Ground-state bootstrap of an anharmonic well in a magnetic field

A spinless particle of unit mass and charge moves in ℝ³, with ħ = 1, in a uniform field B = 2 along z. H = ½(p − A)² + V, with A = ½B(−y, x, 0) and
  V = −x² + x⁴ − y² + 0.5y⁴ + 2z² + z⁴ + 0.5x²z² + 0.5xy² − 0.5y²z².
Bound the ground energy E₀ on both sides.

Bounds, including those on V and trial energies, are rounded outwards (lower ones down, upper ones up). Widths, growth factors and percentages come from the printed numbers, and keep two significant digits.

Expanded,
  H = 0.5p_x² + 0.5p_y² + 0.5p_z² − xp_y + yp_x + x⁴ + 0.5x²z² + 0.5y⁴ − 0.5y²z² + z⁴ + 0.5xy² − 0.5x² − 0.5y² + 2z².
Means are averaged over the symmetries z → −z; y → −y with complex conjugation. The equations of motion are
  i[H, x] = p_x + y
  i[H, y] = p_y − x
  i[H, z] = p_z
  i[H, p_x] = p_y − 4x³ − xz² − 0.5y² + x
  i[H, p_y] = −p_x − 2y³ + yz² − xy + y
  i[H, p_z] = −x²z + y²z − 4z³ − 4z
and stationarity gives
  O = y: ⟨p_y⟩ − ⟨x⟩ = 0
  O = p_x: ⟨p_y⟩ − 4⟨x³⟩ − ⟨xz²⟩ − 0.5⟨y²⟩ + ⟨x⟩ = 0
  O = xy: ⟨xp_y⟩ + ⟨yp_x⟩ − ⟨x²⟩ + ⟨y²⟩ = 0
  O = xp_x: ⟨p_x²⟩ + ⟨xp_y⟩ + ⟨yp_x⟩ − 4⟨x⁴⟩ − ⟨x²z²⟩ − 0.5⟨xy²⟩ + ⟨x²⟩ = 0
  O = yp_y: ⟨p_y²⟩ − ⟨xp_y⟩ − ⟨yp_x⟩ − 2⟨y⁴⟩ + ⟨y²z²⟩ − ⟨xy²⟩ + ⟨y²⟩ = 0
No operator lowers the ground energy, so ⟨O†[H, O]⟩ ≥ 0:
  O = x − iy: −⟨xp_y⟩ + ⟨yp_x⟩ + ⟨x²⟩ + ⟨y²⟩ + 1 ≥ 0
  O = p_x + ip_y: −⟨p_x²⟩ − ⟨p_y²⟩ + 4⟨x³p_y⟩ + ⟨xz²p_y⟩ − 2⟨y³p_x⟩ + ⟨yz²p_x⟩ − ⟨xyp_x⟩ + 0.5⟨y²p_y⟩ − ⟨xp_y⟩ + ⟨yp_x⟩ + 6⟨x²⟩ + 3⟨y²⟩ + 0.5⟨x⟩ − 1 ≥ 0
  O = p_x − ip_y: ⟨p_x²⟩ + ⟨p_y²⟩ − 4⟨x³p_y⟩ − ⟨xz²p_y⟩ + 2⟨y³p_x⟩ − ⟨yz²p_x⟩ + ⟨xyp_x⟩ − 0.5⟨y²p_y⟩ + ⟨xp_y⟩ − ⟨yp_x⟩ + 6⟨x²⟩ + 3⟨y²⟩ + 0.5⟨x⟩ − 1 ≥ 0
  O = p_x − ix: −⟨p_x²⟩ + ⟨xp_y⟩ − ⟨yp_x⟩ − 4⟨x⁴⟩ − ⟨x²z²⟩ − 0.5⟨xy²⟩ + 7⟨x²⟩ + 0.5⟨z²⟩ ≥ 0
  O = p_z − iz: −⟨p_z²⟩ − ⟨x²z²⟩ + ⟨y²z²⟩ − 4⟨z⁴⟩ + 0.5⟨x²⟩ − 0.5⟨y²⟩ + 2⟨z²⟩ + 2.5 ≥ 0
Products of x and p are Weyl-ordered.

The lowest Landau level and V ≥ −1.216, which a sum of squares proves, give E₀ ≥ −0.216. With mixed moments, H equals 1.1 + Σ v†Gv, where the positive pivots of G's Gaussian elimination show that it is a sum of squares:
  v = (p_y, ip_x, z², y², x², iy, x, 1), G = [0.5, −0.433, 0, 0, 0, −0.482, −0.5, 0; −0.433, 0.5, −0.069, 0.131, −0.276, 0.5, 0.518, 0.016; 0, −0.069, 1, −0.25, 0.25, −0.046, 0, −0.055; 0, 0.131, −0.25, 0.5, 0, 0.086, 0.25, −0.511; 0, −0.276, 0.25, 0, 1, −0.182, 0, −0.581; −0.482, 0.5, −0.046, 0.086, −0.182, 0.522, 0.538, 0.011; −0.5, 0.518, 0, 0.25, 0, 0.538, 0.662, −0.276; 0, 0.016, −0.055, −0.511, −0.581, 0.011, −0.276, 0.92], pivots ≈ 0.50, 0.13, 0.96, 0.33, 0.095, 0.0028, 0.0082, 0.025
    v†Gv = 0.5p_x² + 0.5p_y² − xp_y + yp_x + x⁴ + 0.5x²z² + 0.5y⁴ − 0.5y²z² + z⁴ + 0.5xy² − 0.5x² − 0.5y² − 0.11z² − 0.08
  v = (ip_z, z), G = [0.5, 1.02; 1.02, 2.11], pivots ≈ 0.50, 0.029
    v†Gv = 0.5p_z² + 2.11z² − 1.02
So E₀ ≥ 1.1.

By themselves, squares O†O with O above weight 2 add nothing, since their leading terms can't cancel. They count in the rows that impose both ⟨O†O⟩ ≥ 0 and ⟨O†[H, O]⟩ ≥ 0. The weights are 1 for x, y and z and 2 for each momentum. The table has the least and greatest ⟨H⟩ that the constraints allow, for all O up to a weight, from exactly checked semidefinite duals. The width between them is relative to E₀ − min V ≈ 3.10.

constraints | free moments | lower | upper | width | seconds
squares only | 24 | 1.14 | none | — | 0.03
both, weight 2 | 23 | 1.14 | 2.46 | 0.43 | 0.09
both, weight 3 | 63 | 1.844 | 2.06 | 0.070 | 0.3
both, weight 4 | 131 | 1.88162 | 1.930 | 0.016 | 5
both, weight 5 | 261 | 1.882412 | 1.88309 | 2.2×10⁻⁴ | 73

A trial state with 24 oscillator states a mode gives E₀ ≤ 1.882425. With constraints left out at weight 4, each bound's distance from the opposite end of the best interval, [1.882412, 1.882425], grows by the factor in brackets:

restriction | lower | upper
momenta appear in no product | 1.74 (×180) | 2.42 (×11)
no product of two momenta | 1.8762 (×7.7) | 1.957 (×1.6)
no O above weight 2 mixes variables | 1.852 (×38) | 2.00 (×2.5)
⟨O†[H, O]⟩ ≥ 0 only to weight 3, stationarity kept | 1.847 (×44) | 2.06 (×3.7)
⟨O†O⟩ only to weight 3 | 1.860 (×28) | 1.983 (×2.1)

With ⟨H⟩ at most the trial state's energy, the constraints bound other means, beside uncertified values.

mean of | certified at weight 4 | an optimum with squares only
L = xp_y − yp_x | [0.286, 0.311] | 0.90
x² + y² | [1.012, 1.032] | 1.78
x | [−0.2544, −0.2472] | −0.27
x² − y² | [−0.350, −0.334] | −0.77
(x² + y²)² | [1.836, 1.889] | 3.27

The trial states (x + iy)ᵐ exp(−(x² + y²)/4v − z²/0.8) have energies
  m = 0: 0.25/v + 1.145 − v + 4.5v² ≤ 2.061 at v = 0.34
  m = 1: 0.5/v + 0.145 − 2v + 13.5v² ≤ 2.425 at v = 0.29
At B = 0, weight 4 and a trial state put the ground energy in [1.47562, 1.47620], so the diamagnetic shift is in [0.406212, 0.406805]. Keeping the zero-field state adds B²⟨x² + y²⟩/8 ≈ 0.556, which is 37% above the shift's upper bound. In other fields, at weight 4:

B | E₀ | ⟨xp_y − yp_x⟩
1 | [1.585, 1.637] | [0.09, 0.20]
3 | [2.277, 2.318] | [0.61, 1.24]
4 | [2.683, 2.755] | [1.19, 2.07]